A sum of squares for two coupled anharmonic coordinates

(a) A particle in two dimensions has H = −∇² + V with V = x⁴/4 + 4y⁴ + xy²/4 − y²/4 (ħ²/2m = 1). E₀ is its lowest energy. Enclose E₀ between a sum of squares and a Gaussian.
(b) As in (a), with V = x⁴/2 + 4y⁴ + xy²/4 − y²/4.
(c) As in (a), with V = x⁴ + 4y⁴ + xy²/4 − y²/4.

Bounds are rounded outwards (lower ones down, upper ones up). Gaps and percentages come from the rounded numbers as printed.

(a) For any real vector field W, H = ΣAᵢ†Aᵢ + U with Aᵢ = ∂ᵢ + Wᵢ and U = V + div W − |W|². So E₀ ≥ min U.

W = (2x/3, 2y/3) has div W = 4/3 and |W|² = 4x²/9 + 4y²/9, so
  U = x⁴/4 + 4y⁴ + xy²/4 − 4x²/9 − 25y²/36 + 4/3
    = (1/4)(x² − y²/2 − 8/9)² + (63/16)(y² − 4/27)² + (1/4)(xy + y/2)² + 3y²/16 + 85/81
and E₀ ≥ 85/81 > 1.04.

W = (x/2, 3y/2) has div W = 2 and |W|² = x²/4 + 9y²/4, so
  U = x⁴/4 + 4y⁴ + xy²/4 − x²/4 − 5y²/2 + 2
    = (1/4)(x² − y²/2 − 1/2)² + (63/16)(y² − 23/63)² + (1/4)(xy + y/2)² + 3y²/16 + 89/63
and E₀ ≥ 89/63 > 1.41.

W = (3x/5, 7y/5) has div W = 2 and |W|² = 9x²/25 + 49y²/25, so
  U = x⁴/4 + 4y⁴ + xy²/4 − 9x²/25 − 221y²/100 + 2
    = (1/4)(x² − 41/50)² + 4(y² + x/32 − 221/800)² + (59/1280)(x + 221/295)² + 885457/590000
and E₀ ≥ 885457/590000 > 1.50.

Upper bound. Let ψ² be Gaussian with variances (α, β) and mean (x₀, 0), so that its kinetic energy is 1/(4α) + 1/(4β). Here ⟨V⟩ = x₀⁴/4 + 3x₀²α/2 + 3α²/4 + 12β² + x₀β/4 − β/4. With α = 1/2, β = 1/4 and x₀ = 0, E₀ ≤ (1/2 + 1) + (3/16 + 3/4 − 1/16) = 19/8 < 2.38.

So 1.50 ≤ E₀ ≤ 2.38, a gap of 38% of the zero-point energy (2.30). Numerically (uncertified) E₀ ≈ 2.292. On the same scale the lower bounds 1.04, 1.41 and 1.50 miss it by 54%, 38% and 34%, and the upper by 3.8%.

(b) W = (x, y) has div W = 2 and |W|² = x² + y², so
  U = x⁴/2 + 4y⁴ + xy²/4 − x² − 5y²/4 + 2
    = (1/2)(x² − y²/4 − 1)² + (127/32)(y² − 28/127)² + (1/4)(xy + y/2)² + 3y²/16 + 166/127
and E₀ ≥ 166/127 > 1.30.

W = (2x/3, 5y/3) has div W = 7/3 and |W|² = 4x²/9 + 25y²/9, so
  U = x⁴/2 + 4y⁴ + xy²/4 − 4x²/9 − 109y²/36 + 7/3
    = (1/2)(x² − 11/18)² + 4(y² + x/32 − 109/288)² + (125/768)(x + 109/375)² + 14039/9000
and E₀ ≥ 14039/9000 > 1.55.

W = (3x/4, 3y/2) has div W = 9/4 and |W|² = 9x²/16 + 9y²/4, so
  U = x⁴/2 + 4y⁴ + xy²/4 − 9x²/16 − 5y²/2 + 9/4
    = (1/2)(x² − y²/4 − 9/16)² + (127/32)(y² − 185/508)² + (1/4)(xy + y/2)² + 3y²/16 + 3181/2032
and E₀ ≥ 3181/2032 > 1.56.

W = (y²/5 + 4x/5, 8y/5) has div W = 12/5 and |W|² = y⁴/25 + 8xy²/25 + 16x²/25 + 64y²/25, so
  U = x⁴/2 + 99y⁴/25 − 7xy²/100 − 16x²/25 − 281y²/100 + 12/5
    = (1/2)(x² − y²/20 − 13/20)² + (3167/800)(y² − 28x/3167 − 1137/3167)² + x²y²/20 + (3069/316700)(x − 2653/2046)² + 9069/5456
and E₀ ≥ 9069/5456 > 1.66.

Upper bound. Here ⟨V⟩ = x₀⁴/2 + 3x₀²α + 3α²/2 + 12β² + x₀β/4 − β/4. With α = 1/2, β = 1/4 and x₀ = 0, E₀ ≤ (1/2 + 1) + (3/8 + 3/4 − 1/16) = 41/16 < 2.57.

So 1.66 ≤ E₀ ≤ 2.57, a gap of 37% of the zero-point energy (2.47). Numerically (uncertified) E₀ ≈ 2.466. On the same scale the lower bounds 1.30, 1.55, 1.56 and 1.66 miss it by 47%, 37%, 37% and 33%, and the upper by 4.2%.

(c) W = (x, y) has div W = 2 and |W|² = x² + y², so
  U = x⁴ + 4y⁴ + xy²/4 − x² − 5y²/4 + 2
    = (x² − y²/8 − 1/2)² + (255/64)(y² − 52/255)² + (1/4)(xy + y/2)² + 3y²/16 + 404/255
and E₀ ≥ 404/255 > 1.58.

W = (x, 3y/2) has div W = 5/2 and |W|² = x² + 9y²/4, so
  U = x⁴ + 4y⁴ + xy²/4 − x² − 5y²/2 + 5/2
    = (x² − y²/8 − 1/2)² + (255/64)(y² − 92/255)² + (1/4)(xy + y/2)² + 3y²/16 + 883/510
and E₀ ≥ 883/510 > 1.73.

Upper bound. Here ⟨V⟩ = x₀⁴ + 6x₀²α + 3α² + 12β² + x₀β/4 − β/4. With α = 2/5, β = 1/5 and x₀ = 0, E₀ ≤ (5/8 + 5/4) + (12/25 + 12/25 − 1/20) = 557/200 < 2.79.

So 1.73 ≤ E₀ ≤ 2.79, a gap of 39% of the zero-point energy (2.69). Numerically (uncertified) E₀ ≈ 2.685. On the same scale the lower bounds 1.58 and 1.73 miss it by 41% and 36%, and the upper by 3.9%.